A particle in a convex hexagon

The vertices are A(0, 0), B(2, 0), C(6, 2), D(5, 4), E(4, 4) and F(2, 3). Bound the lowest eigenvalue λ of the continuum −∇² with hard walls.

Bounds are rounded outwards (lower ones down, upper ones up), and mean energies are rounded up. Gaps and errors come from the printed bounds.

Each side has a linear function d that vanishes on it, and a point's distance from it is d/|∇d|.

side | function | length | value at (3, 2) | length/distance
AB | d₁ = y | 2 | 2 | 1
BC | d₂ = 2y + 2 − x | 2√5 | 3 | 10/3
CD | d₃ = 14 − 2x − y | √5 | 6 | 5/6
DE | d₄ = 4 − y | 1 | 2 | 1/2
EF | d₅ = x + 4 − 2y | √5 | 3 | 5/3
FA | d₆ = 3x − 2y | √13 | 5 | 13/5

The area is S = 13, the perimeter P = 15.550, and the last column adds up to Q = 9.9333. As d₂ + d₅ = 6, the inradius is R ≤ 6/(√5 + √5) ≤ 1.342. With j = 2.4048255… the first zero of J₀, the classical inequalities for convex regions give:

name | inequality | bound
Hersch | λ ≥ (π/2R)² | 1.370
Makai | λ ≥ (πP/4S)² | 0.8825
Faber–Krahn | λ ≥ πj²/S | 1.397
Pólya–Szegő | λ ≤ j²Q/2S | 2.210
Pólya | λ ≤ (πP/2S)² | 3.531

Next, |∇ψ|² = (1/5)(∂xψ − 2∂yψ)² + (1/5)(2∂xψ + ∂yψ)². The longest chords in these directions are (6/5)×(1, −2) (between F and (16/5, 3/5)) and (14/5)×(2, 1) (between A and (28/5, 14/5)). On a chord t×v, the squared derivative along v costs at least π²/t², so λ ≥ π²(5/36 + 5/196) ≥ 1.622.

Barta's bound is the infimum of −∇²φ/φ for a positive φ. With φ = d₂ d₃^0.6 d₄^0.2 d₅^0.6 d₆^0.4 that ratio is

1.2/d₃² + 0.16/d₄² + 1.2/d₅² + 3.12/d₆² + 0.8/(d₂d₄) + 6/(d₂d₅) + 5.6/(d₂d₆) − 0.24/(d₃d₄) + 1.92/(d₃d₆) − 0.48/(d₄d₅) − 0.32/(d₄d₆) − 3.36/(d₅d₆).

Exact Bernstein coefficients on 8 triangles show it to be at least 1.17. At (3.5, 2.4), where d = (2.4, 3.3, 4.6, 1.6, 2.7, 5.7), it is 1.179. This bound is below Faber–Krahn's.

Crouzeix–Raviart elements prove λ₂ ≥ 3.17, so Temple's bound is mean − variance/(3.17 − mean). The trial states are d₁d₂d₃d₄d₅d₆ times a polynomial. The mean energy and variance below belong to the polynomial that is best for Temple, and Rayleigh's upper bound has its own.

degree | terms | mean | variance | Temple | Rayleigh | gap/Rayleigh | time
0 | 1 | 2.265 | 2.82 | no bound | 2.265 | – | 5 ms
1 | 3 | 2.1124 | 1.8826 | 0.332 | 2.061 | 84% | 5 ms
2 | 6 | 1.981 | 1.481 | 0.735 | 1.928 | 62% | 7 ms
4 | 15 | 1.957 | 1.1345 | 1.021 | 1.887 | 46% | 10 ms
6 | 28 | 1.932 | 0.842 | 1.251 | 1.878 | 33% | 20 ms
8 | 45 | 1.921 | 0.6845 | 1.372 | 1.8745 | 27% | 30 ms

Lehmann–Goerisch with 841 quintic finite-element functions gives 1.871988 ≤ λ ≤ 1.871990. Measured from the latter, Temple's error at degree 8 is about 200 times Rayleigh's. At E, with 153.4°, ψ grows as r^1.17, but these polynomials as r².